A dodecomino in the magnetic field B = 1.5

■ · ■ ·
■ ■ ■ ·
■ ■ ■ ·
■ ■ ■ ■

These unit squares have the origin at the picture's lower left corner. Bound the lowest eigenvalue λ₁ of the continuum (−i∇ − A)², with curl A = B and hard walls.

Bounds, including that on |A|, are rounded outwards (lower ones down, upper ones up). Percentages come from the printed bounds.

The flux is 1.5×12/2π = 2.86 quanta. Take A = B(−0.5y + 1, 0.5x − 1).

hull corner | A/B | squared
(0, 0) | (1, −1) | 2
(4, 0) | (1, 1) | 2
(4, 1) | (0.5, 1) | 1.25
(3, 4) | (−1, 0.5) | 1.25
(0, 4) | (−1, −1) | 2

So |A| ≤ 1.42B, and by the triangle inequality no √λₙ moves faster than 1.42 per unit of B. If the bound so carried for level n exceeds Ritz value n − 1, Lehmann–Goerisch restores tight lower bounds below n. Each step thus spends at least one level. At B = 0, where Lehmann–Goerisch starts the chain from Liu's bound on a higher level, 2.1287 ≤ λ₁ ≤ 2.1288. Each row carries one bound to the next field, checks it against the Ritz value below it, and encloses λ₁ there.

at the old B | new B | carried bound | Ritz | λ₁
λ₁₉ ≥ 27.61 | 0.11 | (√27.61 − 0.1562)² ≥ 25.99 | λ₁₈ ≤ 25.83 | 2.130 to 2.131
λ₁₈ ≥ 25.64 | 0.14 | (√25.64 − 0.0426)² ≥ 25.21 | λ₁₇ ≤ 25.09 | 2.131 to 2.132
λ₁₇ ≥ 24.91 | 0.35 | (√24.91 − 0.2982)² ≥ 22.02 | λ₁₆ ≤ 21.86 | 2.146 to 2.147
λ₁₆ ≥ 21.70 | 0.38 | (√21.70 − 0.0426)² ≥ 21.30 | λ₁₅ ≤ 21.18 | 2.149 to 2.151
λ₁₅ ≥ 21.09 | 0.53 | (√21.09 − 0.213)² ≥ 19.17 | λ₁₄ ≤ 19.07 | 2.170 to 2.171
λ₁₂ ≥ 18.75 | 0.69 | (√18.75 − 0.2272)² ≥ 16.83 | λ₁₁ ≤ 16.67 | 2.198 to 2.199
λ₁₁ ≥ 16.64 | 0.83 | (√16.64 − 0.1988)² ≥ 15.05 | λ₁₀ ≤ 14.90 | 2.229 to 2.230
λ₁₀ ≥ 14.87 | 0.9 | (√14.87 − 0.0994)² ≥ 14.11 | λ₉ ≤ 14.04 | 2.247 to 2.248
λ₉ ≥ 13.94 | 1.02 | (√13.94 − 0.1704)² ≥ 12.69 | λ₈ ≤ 12.55 | 2.280 to 2.281
λ₈ ≥ 12.50 | 1.07 | (√12.50 − 0.071)² ≥ 12.00 | λ₇ ≤ 11.93 | 2.295 to 2.296
λ₇ ≥ 11.84 | 1.2 | (√11.84 − 0.1846)² ≥ 10.60 | λ₆ ≤ 10.50 | 2.338 to 2.339
λ₆ ≥ 10.40 | 1.25 | (√10.40 − 0.071)² ≥ 9.947 | λ₅ ≤ 9.822 | 2.355 to 2.356
λ₅ ≥ 9.759 | 1.5 | (√9.759 − 0.355)² ≥ 7.667 | λ₄ ≤ 6.997 | 2.45348 to 2.45359

After 13 steps with 1426 quintic functions (3.2 s), 2.45348 ≤ λ₁ ≤ 2.45359, a width of 0.034% of the magnetic shift, which is about 2.45359 − 2.1287 = 0.32489. Also 4.319 ≤ λ₂ ≤ 4.321 and 6.765 ≤ λ₃ ≤ 6.770. The Landau bound λ₁ ≥ B reaches 61% of λ₁, and the diamagnetic bound, which is the field-free 2.1287, reaches 87%. Uncertified, the field-free state has the position covariance C ≈ [0.308, −0.008; −0.008, 0.314], so its shift B² det C/tr C ≈ 0.350 in the best linear gauge is 1.08 times the true one.